Casimir bounds for Cu₇Ni₃ as a 10-site fragment of the kagome lattice

Sites 1, 2, 3, 5, 6, 7, 8 are Cu²⁺ (s = 1/2); sites 4, 9, 10 are Ni²⁺ (s = 1). H = Σ J Sᵢ·Sⱼ over 12 bonds (model values, cm⁻¹):
J = 100 on 1–2, 2–5, 5–6
J = 60 on 3–4, 4–5, 4–8, 8–9, 8–10
J = 40 on 2–6, 3–7, 5–8
J = −4 on 9–10
Bound E₀, the lowest of its 3456 energies, by splitting H into solvable pieces.

Bounds are rounded outwards (lower ones down, upper ones up). Gaps, the slack and its shares come from the printed numbers.

If H is a sum of pieces, E₀ is at least the sum of their lowest eigenvalues. S(A) sums the spins on the sites A, so S(A)² = Σ s(s+1) + 2Σ Sᵢ·Sⱼ. Two such spins of sizes a and b, coupled to c (written a ⊗ b → c), have S(A)·S(B) = [c(c+1) − a(a+1) − b(b+1)]/2. Images are under (9 10).

Minimizing each bond, E₀ ≥ −3×100×(1/2)×(1/2 + 1) − 3×40×(1/2)×(1/2 + 1) − 5×60×(1/2)×(1 + 1) − 4×1×1 = −619. That would need S₅·S(2,4,6,8) = −3×0.75 − 1 = −3.25, below its minimum −1.75.

A star is a site with some of its neighbours. A linear program shares the couplings among stars:
  40 S₂·S(1,5,6) ≥ −40×(1/2)×(3/2 + 1) = −50
  60 S₅·S(2,4,6) ≥ −60×(1/2)×(2 + 1) = −90
  60 S₈·S(4,9,10) ≥ −60×(1/2)×(3 + 1) = −120
  40 S₃·S(4,7) ≥ −40×(1/2)×(3/2 + 1) = −50
  40 S₅·S(6,8) ≥ −40×(1/2)×(1 + 1) = −40
  60 S₁·S₂ ≥ −60×(1/2)×(1/2 + 1) = −45
  20 S₃·S₄ ≥ −20×(1/2)×(1 + 1) = −20
  −4 S₉·S₁₀ ≥ −4×1×1 = −4
Pairs in several pieces get their full J: 60 + 40 = 100 on 1–2, 2–5, 5–6; 40 + 20 = 60 on 3–4. So E₀ ≥ −50 − 90 − 120 − 50 − 40 − 45 − 20 − 4 = −419. No weights do better: ⟨Sᵢ·Sⱼ⟩ = −0.75 on 1–2, 5–6, 8–9, 8–10; −0.25 on 2–5, 2–6, 3–7, 5–8; −1 on 3–4; −0.5 on 4–5, 4–8; 1 on 9–10 obeys all such inequalities at this energy. But it makes S(2,5,6)² = 2.25 + 2×(−2×0.25 − 0.75) = −0.25, below its minimum 0.75.

Adding triangles:
  40 S₅·S(2,4,6,8) ≥ −40×(1/2)×(5/2 + 1) = −70
  20 S₅·S(2,4,6) ≥ −20×(1/2)×(2 + 1) = −30
  60 S₈·S(4,9,10) ≥ −60×(1/2)×(3 + 1) = −120
  20 S(2,5,6)² ≥ 20×(1/2)×(3/2) = 15
  40 S₃·S(4,7) ≥ −40×(1/2)×(3/2 + 1) = −50
  100 S₁·S₂ ≥ −100×(1/2)×(1/2 + 1) = −75
  20 S₃·S₄ ≥ −20×(1/2)×(1 + 1) = −20
  −4 S₉·S₁₀ ≥ −4×1×1 = −4
Pairs in several pieces get their full J: 2×40 + 20 = 100 on 2–5, 5–6; 40 + 20 = 60 on 3–4, 4–5. Subtract the squares' s(s+1) terms, 60×0.75 = 45. So E₀ ≥ −70 − 30 − 120 + 15 − 50 − 75 − 20 − 4 − 45 = −399.

Any state's mean energy bounds E₀ from above. A collinear state with 2, 4, 6, 7, 9, 10 down frustrates 2–6, 5–8 and gives −5×30 − 3×25 − 10 − 4 + 2×10 = −219. In a coupled state Sᵢ acts as gᵢS(A) (projection theorem), with g = 1 at first. Joining A to B adds the energy K times the product S(A)·S(B), where K = Σ J gᵢgⱼ over the bonds between them:
  Align S(4,7) to 3/2: g = 1/3 for s = 1/2 and 2/3 for s = 1.
  Align S(9,10) to 2: g = 1/2, inner bonds −4×1 = −4.
  S₅ with S₆, 1/2 ⊗ 1/2 → 0: product (0 − 0.75 − 0.75)/2 = −0.75, K = 100, energy −75.
  S₃ with S(4,7), 1/2 ⊗ 3/2 → 1: product (2 − 0.75 − 3.75)/2 = −1.25, K = 60×(2/3) + 40×(1/3) = 160/3, energy −200/3; g scales by (0.75 − 1.25)/2 = −1/4 and 5/4.
  S₁ with S₂, 1/2 ⊗ 1/2 → 0: product (0 − 0.75 − 0.75)/2 = −0.75, K = 100, energy −75.
  S(3,4,7) with S(9,10), 1 ⊗ 2 → 3: product (12 − 2 − 6)/2 = 2, K = 0, energy 0; g scales by (2 + 2)/12 = 1/3 and 2/3.
  S(3,4,7,9,10) with S₈, 3 ⊗ 1/2 → 5/2: product (8.75 − 12 − 0.75)/2 = −2, K = 60×(5/18) + 2×60×(1/3) = 170/3, energy −340/3.
So E₀ ≤ −4 − 2×75 − 200/3 − 340/3 = −334, with S = 5/2 carried by S(3,4,7,8,9,10).

method | certified E₀ | relative gap to −354.62
12 bonds | ≥ −619.00 | 75%
+ 34 stars | ≥ −419.00 | 18%
+ 3 triangles | ≥ −399.00 | 13%
+ mixtures of S(A)², S(B)², S(A)·S(B) (0.8 s) | ≥ −379.97 | 7.1%
SDP, ⟨O†O⟩ ≥ 0 for O linear in the spins (37 moments, <0.1 s) | ≥ −570.43 | 61%
SDP, O quadratic (538 moments, 0.2 s) | ≥ −356.07 | 0.41%
collinear | ≤ −219.00 | 38%
coupled | ≤ −334.00 | 5.8%
diagonalization (blocks ≤ 207, <0.1 s) | −354.63 to −354.62 | 0

Uncertified ⟨Sᵢ·Sⱼ⟩, averaged over images, in the ground state (coupled state in brackets): −0.716 (−0.750) on 1–2, −0.170 (0.000) on 2–5, 0.111 (0.000) on 2–6, −0.845 (−0.833) on 3–4, −0.364 (−0.417) on 3–7, −0.469 (0.000) on 4–5, −0.539 (−0.556) on 4–8, −0.608 (−0.750) on 5–6, 0.079 (0.000) on 5–8, −0.692 (−0.667) on 8–9, 1.000 (1.000) on 9–10. The last split's slack, −354.62 + 399 = 44.38, divides among its pieces by how far their means in that state (from unrounded correlations) exceed their minima:
piece | mean | minimum | share with images
40 S₅·S(2,4,6,8) | −46.7 | −70 | 53%
20 S₅·S(2,4,6) | −24.9 | −30 | 11%
60 S₈·S(4,9,10) | −115.4 | −120 | 10%
100 S₁·S₂ | −71.6 | −75 | 8%
20 S(2,5,6)² | 18.3 | 15 | 7%
20 S₃·S₄ | −16.9 | −20 | 7%
40 S₃·S(4,7) | −48.4 | −50 | 4%
−4 S₉·S₁₀ | −4 | −4 | 0%

Diagonalization finds S = 5/2 for the ground state. It puts other total spins, led by 3/2, above −342.27, so at least 12.35 cm⁻¹ higher.